A two-electron InN quantum dot in a magnetic field

Two electrons move in a continuous plane with ħω₀ = 1 meV of parabolic confinement and a perpendicular field of 2 T. InN is modelled by one band with m* = 0.07, dielectric constant 15 and |g*| = 1.7, taking 1 hartree = 27211.4 meV and μ_B = 0.057884 meV/T as exact. Is the ground state a singlet or a triplet?

Bounds on ε, on energies and on the fields at which levels change order are rounded outwards (lower ones down, upper ones up). Percentages come from the printed bounds.

In meV, ½ħω_c = 0.057884 × 2/0.07 = 1.653829, ħω = √(1² + 1.653829²) = 1.932654, and the effective hartree is 27211.4 × 0.07/15² = 8.465769. So the relative motion is p² + r²/4 + λ/r with λ = √(8.465769/1.932654) = 2.092937. If λ/r raises its lowest level of angular momentum m by ε, the energy is 1.932654(2 + m + ε) − 1.653829m, less 1.7 × 0.057884 × 2 = 0.196806 for the triplets of odd m. Only m ≥ 0 can win.

In the free state, Bazley gives ε ≥ min(λ/⟨r⟩, 2), and first order ε ≤ λ⟨r⟩/(2m + 1). The tangent 1/r ≥ 3/2a − r²/2a³ leaves an oscillator.
m | ⟨r⟩ | Bazley | a | tangent | first order
0 | √(π/2) | 1.669 | 1.9 | 1.6523 + 1(√0.3897 − 1), so 1.276 | 2.624
1 | (3/2)√(π/2) | 1.113 | 2.2 | 1.4270 + 2(√0.6069 − 1), so 0.985 | 1.312
2 | (15/8)√(π/2) | 0.890 | 2.6 | 1.2075 + 3(√0.7618 − 1), so 0.825 | 0.984
3 | (35/16)√(π/2) | 0.763 | 3 | 1.0465 + 4(√0.8450 − 1), so 0.723 | 0.820
4 | (315/128)√(π/2) | 0.678 | 3.3 | 0.9513 + 5(√0.8835 − 1), so 0.651 | 0.718

Now let f be that state times n powers of r. Rayleigh–Ritz gives upper bounds, and the inner projection λ/r ≥ λ|g⟩⟨g|r|g⟩⁻¹⟨g|, on the functions g = (free Hamiltonian − energy)f, gives lower ones.
m | at λ = 0 | simple bounds | n = 8
0 | 3.865 | [7.090, 8.937] | [7.30553, 7.30554]
1 | 3.947 | [6.098, 6.483] | [6.24764, 6.24765]
2 | 4.423 | [6.143, 6.325] | [6.23731, 6.23732]
3 | 4.505 | [5.979, 6.090] | [6.04478, 6.04479]
4 | 4.981 | [6.290, 6.369] | [6.33995, 6.33996]
The tangent at a = 3.6 puts m = 5 above 6.215 even with the Zeeman term, and rises by about 0.19 for each further m. So the ground state is the m = 3 triplet, with the m = 2 singlet 0.19252 to 0.19254 meV higher. The simple bounds already decide among the listed m.

The first five m have these energies at other fields, where a higher m may lie lower.
B (T) | ħω | λ | m = 0 | m = 1 | m = 2 | m = 3 | m = 4
0 | √(1 + 0²) = 1.000 | 2.910 | [4.267, 4.268] | [4.602, 4.603] | [5.283, 5.284] | [6.096, 6.097] | [6.970, 6.971]
0.5 | √(1 + 0.4135²) = 1.082 | 2.797 | [4.548, 4.549] | [4.457, 4.458] | [4.839, 4.840] | [5.262, 5.263] | [5.849, 5.850]
1 | √(1 + 0.8269²) = 1.298 | 2.554 | [5.271, 5.272] | [4.817, 4.818] | [5.009, 5.010] | [5.163, 5.164] | [5.587, 5.588]
3 | √(1 + 2.481²) = 2.675 | 1.779 | [9.562, 9.563] | [7.990, 7.991] | [7.886, 7.887] | [7.455, 7.456] | [7.729, 7.730]
4 | √(1 + 3.308²) = 3.456 | 1.565 | [11.844, 11.845] | [9.810, 9.811] | [9.660, 9.661] | [9.034, 9.035] | [9.328, 9.329]
6 | √(1 + 4.961²) = 5.061 | 1.293 | [16.347, 16.348] | [13.484, 13.485] | [13.309, 13.310] | [12.349, 12.350] | [12.737, 12.738]

These selected pairs of levels provably change order:
m | n | between (T) | width/upper end | time
0 and 1 | 2 | 0.31 and 0.64 | 52% | 0.34 s
0 and 1 | 3 | 0.38582 and 0.38611 | 0.075% | 0.27 s
0 and 1 | 4 | 0.38592 and 0.38594 | 0.0052% | 0.26 s
1 and 3 | 8 | 1.55594 and 1.55595 | 0.00064% | 0.26 s
1 and 2 | 8 | 1.92367 and 1.92368 | 0.00052% | 0.27 s